Classical Heisenberg spins on the diamond lattice, with J₁, J₂ and J₄

The infinite diamond lattice has sites (0,0,0), (1,1,1), repeated with periods (2,2,0), (2,0,2) and (0,2,2), with metric R² = x² + y² + z². Each site has a classical unit vector S in three dimensions, and H = Σ J Sᵢ·Sⱼ, counting each pair once, with couplings labelled by symmetry class.

class | R² | example | pairs per site
1 | 3 | (0,0,0) to (1,1,1) | 2
2 | 8 | (0,0,0) to (2,2,0) | 6
4 | 16 | (0,0,0) to (4,0,0) | 3

Bound the ground-state energy per site, E₀, for (J₁, J₂, J₄) = (−2, 1, 1), (−10, 5, −4), (−10, 5, 1) and (3, −1, 1).

Decimal bounds are rounded outwards (lower ones down, upper ones up). Gaps come from the printed bounds.

The Luttinger–Tisza method relaxes |S| = 1 on every site to ⟨|S|²⟩ = 1 on average. The energy is then a quadratic form in Fourier modes, so E₀ ≥ min λ(k), where λ is the lowest eigenvalue of Λ = ½ Σ J e^(ik·r), summed over the separations r from one sublattice to another. Here k·r = ux + vy + wz, and the sublattices are those of (0,0,0) and (1,1,1). The nonzero upper entries are
Λ₁₁ = Λ₂₂ = 2J₂(cos 2u cos 2v + cos 2u cos 2w + cos 2v cos 2w) + J₄(cos 4u + cos 4v + cos 4w)
Λ₁₂ = 2J₁(cos u cos v cos w − i sin u sin v sin w)

Symmetric points of the zone, with some exact eigenvalues, are:
k₁ = (0°, 0°, 0°): 6J₂ + 3J₄ − 2J₁, 2J₁ + 6J₂ + 3J₄
k₂ = (90°, 0°, 0°): 3J₄ − 2J₂ (×2)
k₃ = (90°, 45°, 0°): J₄ − 2J₂ (×2)
k₄ = (45°, 45°, 45°): −J₁ − 3J₄, J₁ − 3J₄

For (−2, 1, 1), in terms of each class's mean C = ⟨Sᵢ·Sⱼ⟩, the energy per site is E = −4C₁ + 6C₂ + 3C₄ ≥ −13. A squared sum of the spins a, b, c, … of a cluster is never negative, and averaging it over the cluster's symmetry images constrains these means. Brackets give the classes of its pairs. Elaborate squares can do better than simple ones, but are listed only where they match the best bound from λ.
On the square a (2,−2,0), b (0,0,0), c (4,0,0), d (2,2,0) [ab, ac, bd, cd in class 2; ad, bc in 4], ⟨|a + b + c + d|²⟩ = 4 + 8C₂ + 4C₄, so L₁ = 1 + 2C₂ + C₄ ≥ 0.
On the centred tetrahedron a (0,0,0), b (2,2,0), c (1,1,1), d (2,0,2), e (0,2,2) [ac, bc, cd, ce in 1; ab, ad, ae, bd, be, de in 2], ⟨|a + b − 2c + d + e|²⟩ = 8 − 16C₁ + 12C₂, so L₂ = 2 − 4C₁ + 3C₂ ≥ 0. So E + 5 = (3/2)L₁ + L₂ + (3/2)(1 + C₄) ≥ 0.
In floating point, λ = 5, 1, −1, −5 at the symmetric points. The least found is −5, at k₄.
Collinear spins at azimuth k·r + φ on the site at r (one φ for each sublattice), with k = (45°, 45°, 45°), φ = (0°, 45°), all at polar angle 90° (as whenever none is given), have C = (1/2, 0, −1) and E = −5. So E₀ = −5. Relative to the size of the upper bound, the gaps were 160% (bonds) and 0 (squares). The lower bound used only ⟨|S|²⟩ = 1, so it holds for every mode. The uniform mode has eigenvalue 5, so at magnetization M, E ≥ −5 + 10M², and a field h ≥ 20, which adds −hM, saturates the spins.

For (−10, 5, −4), E = −20C₁ + 30C₂ − 12C₄ ≥ −62.
On the sites of L₂, L₃ = ⟨|a + b − c + d + e|²⟩ = 5 − 8C₁ + 12C₂ ≥ 0. So E + 49/2 = (5/2)L₃ + 12(1 − C₄) ≥ 0.
Here λ = −2, −22, −14, 2 at the symmetric points. The least found is −23.4012, at k = (81.9°, 0°, 0°). A grid of N steps along each reciprocal period misses at most B(2π/N)²/8, where B sums bounds on Λ's second derivatives in those phases. With B = 369/4, the grids N = 8, 64, 8192 (refined only where needed, in interval arithmetic) have the least λ = −22, −23.3993, −23.4012, and so prove E₀ ≥ −29.2, −23.52, −23.4013, in 0.3 s.
Coplanar spins with k = (81.9°, 0°, 0°), φ = (0°, 0°) have C = (0.1409012, −0.3068625, 0.9481093) and E ≤ −23.4012. So −23.4013 ≤ E₀ ≤ −23.4012. The gaps were 165% (bonds), 4.7% (squares) and 0.00043% (Luttinger–Tisza, all from the grid and rounding).

For (−10, 5, 1), E = −20C₁ + 30C₂ + 3C₄ ≥ −53.
On the regular octahedron a (2,0,−2), b (2,−2,0), c (0,0,0), d (4,0,0), e (2,2,0), f (2,0,2) [ab, ac, ad, ae, bc, bd, bf, ce, cf, de, df, ef in 2; af, be, cd in 4], ⟨|a + b + c + d + e + f|²⟩ = 6 + 24C₂ + 6C₄, so L₄ = 1 + 4C₂ + C₄ ≥ 0. So E + 27/2 = 4L₂ + (1/2)L₃ + 3L₄ ≥ 0.
Here λ = 13, −7, −9, −13 at the symmetric points. The least found is −79/6, at k = (61.6°, 45.3°, 28.1°). With B = 261/4, the grids N = 8, 64, 256 have the least λ = −13.0711, −13.1666, −13.16665, and so prove E₀ ≥ −18.2, −13.246, −13.1716, in 3 s.
Coplanar spins with k = (60°, 47.7°, 26.8°), φ = (0°, 43.9°) have C = (0.416683, −0.101834, −0.592665) and E ≤ −13.1666. So −13.1716 ≤ E₀ ≤ −13.1666. The gaps were 303% (bonds), 2.5% (squares) and 0.038% (Luttinger–Tisza, all from the grid and rounding).

For (3, −1, 1), E = 6C₁ − 6C₂ + 3C₄ ≥ −15.
On the sites of L₁, ⟨|b + c − a − d|²⟩ = 4 − 8C₂ + 4C₄, so L₅ = 1 − 2C₂ + C₄ ≥ 0. So E + 9 = 3L₅ + 6(1 + C₁) ≥ 0.
Here λ = −9, 5, 3, −6 at the symmetric points. The least found is −9, at k₁.
Collinear spins with k = (0°, 0°, 0°), φ = (0°, 180°) have C = (−1, 1, 1) and E = −9. So E₀ = −9. The gaps were 67% (bonds) and 0 (squares).